Random springs in a harmonic diamond lattice: the zero-point energy

Atoms of mass 1 on an infinite diamond lattice move in three dimensions. A spring along the unit vector d costs ½K(d·(x_i − x_j))², with K = 3 to first neighbours (2 springs per atom) and K = 1 to second neighbours (6 springs per atom). Independently, with probability 2/3, each spring has its stiffness multiplied by 4.
Bound the quantum ground-state energy per atom, e, with ħ = 1.

Bounds and ranges, including those in percent, are rounded outwards (lower ends down, upper ends up). Gaps and other percentages come from the printed bounds.

Let ξ = 1 or 4 be the factor on a spring's stiffness, so that ξ_k = ⟨ξᵏ⟩ = 3, 11, 43, 171. With D the force-constant matrix in mass-weighted coordinates, e = ½ tr √D per atom. This is 4.0628 to 4.0637 if every ξ = 1, and 8.1257 to 8.1274 if every ξ = 4. It is jointly concave in the ξ's and, as a trace norm, jointly convex in their square roots. By Jensen's inequality, the uniform crystal with ξ = 3 gives e ≤ 7.039, and that with ξ = 25/9 = ⟨√ξ⟩² gives e ≥ 6.771. The latter is also the energy of two pure domains, up to rounding.

At most μ₀ = 3 modes per atom can have ω > 0. The moments μ_k = tr Dᵏ per atom are sums over closed walks on the springs. Staying on one has the weight K(1/m_i + 1/m_j), and stepping to another at the same atom ±K/m times the cosine of their angle. Using one spring j times brings a factor ξ_j:
μ₁ = 24ξ₁ = 72
μ₂ = 96ξ₂ + 144ξ₁² = 2352
μ₃ = 480ξ₃ + 1584ξ₁ξ₂ + 558ξ₁³ = 87978
μ₄ = 2688ξ₄ + 9984ξ₁ξ₃ + 3678ξ₂² + 12660ξ₁²ξ₂ + 903ξ₁⁴ = 3519105

Now 2e sums ω over the modes, and μ_k sums ω²ᵏ. By Hölder's inequality, e ≤ ½√(μ₀μ₁) ≤ 7.349 and e ≥ ½√(μ₁³/μ₂) ≥ 6.298. Polynomials that are nonnegative for ω ≥ 0 and have no odd power beyond ω, summed over the modes, do better:
(ω − 3)²(ω − 6)²(ω² + 18ω + 99) = ω⁶ − 108ω⁴ + 6075ω² − 26244ω + 32076 ≥ 0, so 52488e ≤ 32076μ₀ + 6075μ₁ − 108μ₂ + μ₃, or e ≤ 7.004.
ω(ω − 4)²(ω − 7)²(149ω³ + 3278ω² + 25589ω + 74536) = 149ω⁸ − 20154ω⁶ + 987029ω⁴ − 25852400ω² + 58436224ω ≥ 0, so 116872448e ≥ 25852400μ₁ − 987029μ₂ + 20154μ₃ − 149μ₄, or e ≥ 6.747.

Such polynomials with n double roots need the moments up to μ_2n, and the best roots are Gauss nodes. The moments are exact, from an expansion in the fluctuations of ξ with the listed number of terms.
n | μ_2n/μ_(2n−1) | terms | e ≥ | e ≤ | gap/upper bound | seconds from n − 1 to n
2 | 40.0 | 11970 | 6.791 | 6.994 | 2.9% | 0.04
3 | 42.7 | 311934 | 6.890 | 6.959 | 0.99% | 1
In all, 6.890 ≤ e ≤ 6.959.

The random mixture lies 1.7% to 2.8% above two pure domains. At other probabilities, with n = 3:
probability | μ₁ | μ₂ | e ≥ | e ≤ | excess over domains
0.1 | 31.2 | 483.36 | 4.474 | 4.562 | 0.08% to 2.08%
0.25 | 42 | 897 | 5.159 | 5.253 | 1.5% to 3.5%
0.5 | 60 | 1716 | 6.231 | 6.311 | 2.2% to 3.6%
0.75 | 78 | 2697 | 7.205 | 7.268 | 1.3% to 2.3%
0.9 | 88.8 | 3363.36 | 7.746 | 7.799 | 0.3% to 1.1%